A quantum dot of six unit cubes in two layers

Layer 1:
A ·
B C

Layer 2:
D E
F ·

Layers are stacked along z, with x to the right and y up the page. Bound the lowest eigenvalue λ of the continuum −∇² in the union of A to F, with ψ = 0 on its surface. Is the seven-point finite-difference eigenvalue a bound here?

Bounds are rounded outwards (lower ones down, upper ones up). Gaps come from the printed bounds.

Enlarging the dot lowers λ, so the enclosing 2×2×2 box gives λ ≥ π²(1/4 + 1/4 + 1/4) ≥ 7.402. The ball of the same volume 6, with a radius just under 1.1273, lies lower too (Faber–Krahn), so λ ≥ π²/1.1273² ≥ 7.766. Along a wall-to-wall chord of length ℓ, the kinetic energy is at least π²/ℓ² per unit probability. Summed over the axis-parallel chords through a point, 1/ℓ² is 1/4 + 1/4 + 1/4 = 3/4 in B and D; 1/4 + 1/4 + 1 = 3/2 in A and F; 1/4 + 1 + 1 = 9/4 in C and E. So λ ≥ 3π²/4 ≥ 7.402.

A plane section, which costs at least its own lowest level (certified separately), can replace two of the chords. Each cube then pays for its section and for the chord normal to it.

normal | sections and their lower bounds | a cheapest cube | λ ≥
x | ABDF 4.93; C, E 19.73 | B: 4.93 + π²/4 | 7.39
y | ADE, BCF 9.58 | A: 9.58 + π²/4 | 12.04
z | ABC, DEF 9.58 | A: 9.58 + π²/4 | 12.04

The inscribed 1×2×2 box ABDF gives λ ≤ 3π²/2 ≤ 14.81. A better trial state mixes the normalized ground states of three boxes, each extended by zero: u₁ on ABDF (1×2×2, level 14.81), u₂ on BC (2×1×1, level 22.21) and u₃ on DE (2×1×1, level 22.21). Where they overlap, (∫uᵢuⱼ, ∫∇uᵢ·∇uⱼ) is (0.216, 1.61) for u₁u₂ and u₁u₃. These are rounded to the safe side, and ψ = 5u₁ + u₂ + u₃ has ∫ψ² ≥ 31.32 and ∫|∇ψ|² ≤ 446.87, so λ ≤ 14.27.

Hersch's method gives each shared face its own number p, and adds p∫ψ² over that face to the energy on one side and −p∫ψ² on the other, which changes nothing in total. Each cube then separates into intervals with these Robin coefficients at their ends (∞ at walls), and λ is at least the lowest cube's level. The table gives each interval's two coefficients and its ground state, with rounded constants and coordinates measured within the cube, and adds up the exact levels, each rounded down.

cube | x ends: ground state | y | z | level ≥
A | (∞, ∞): sin(πx) | (−0.5, ∞): sin(1.17(1−y)) | (∞, −0.5): sin(1.17z) | 9.86 + 1.35 + 1.35 = 12.56
B | (∞, 2.7): sin(2.41x) | (∞, 0.5): sin(1.84y) | (∞, 0.5): sin(1.84z) | 5.81 + 3.37 + 3.37 = 12.55
C | (−2.7, ∞): sinh(2.67(1−x)) | (∞, ∞): sin(πy) | (∞, ∞): sin(πz) | −7.16 + 9.86 + 9.86 = 12.56
D | (∞, 2.7): sin(2.41x) | (0.5, ∞): sin(1.84(1−y)) | (0.5, ∞): sin(1.84(1−z)) | 5.81 + 3.37 + 3.37 = 12.55
E | (−2.7, ∞): sinh(2.67(1−x)) | (∞, ∞): sin(πy) | (∞, ∞): sin(πz) | −7.16 + 9.86 + 9.86 = 12.56
F | (∞, ∞): sin(πx) | (∞, −0.5): sin(1.17y) | (−0.5, ∞): sin(1.17(1−z)) | 9.86 + 1.35 + 1.35 = 12.56

Hence λ ≥ 12.55, set by B and D, which beats the planes' 12.04. Subdividing tightens this. Each row below uses the optimal p on its grid for the lower bound, and Rayleigh–Ritz with piecewise triquadratic functions for the upper one. Graded parts grow as 1:3:5 from both ends.

parts per side | numbers p | functions | lower | upper | gap/upper | time
1 | 6 | 13 | 12.57 | 13.94 | 9.8% | 6 ms
2 equal | 96 | 219 | 12.87 | 13.69 | 6.0% | 20 ms
4 equal | 960 | 2359 | 13.20 | 13.58 | 2.8% | 0.1 s
4 graded | 960 | 2359 | 13.30 | 13.56 | 1.9% | 0.2 s
6 graded | 3456 | 8723 | 13.41 | 13.54 | 0.96% | 0.6 s

On a box, the seven-point Laplacian always underestimates λ. On this region it gives, in floating point:

spacing | inner points | eigenvalue | verdict
1/2 | 13 | 12.46 | too low
1/3 | 74 | 13.27 | too low
1/4 | 219 | 13.49 | inside the enclosure
1/6 | 905 | 13.59 | too high
1/8 | 2359 | 13.60 | too high
1/12 | 8723 | 13.59 | too high

It errs on both sides, so it is no bound of either kind.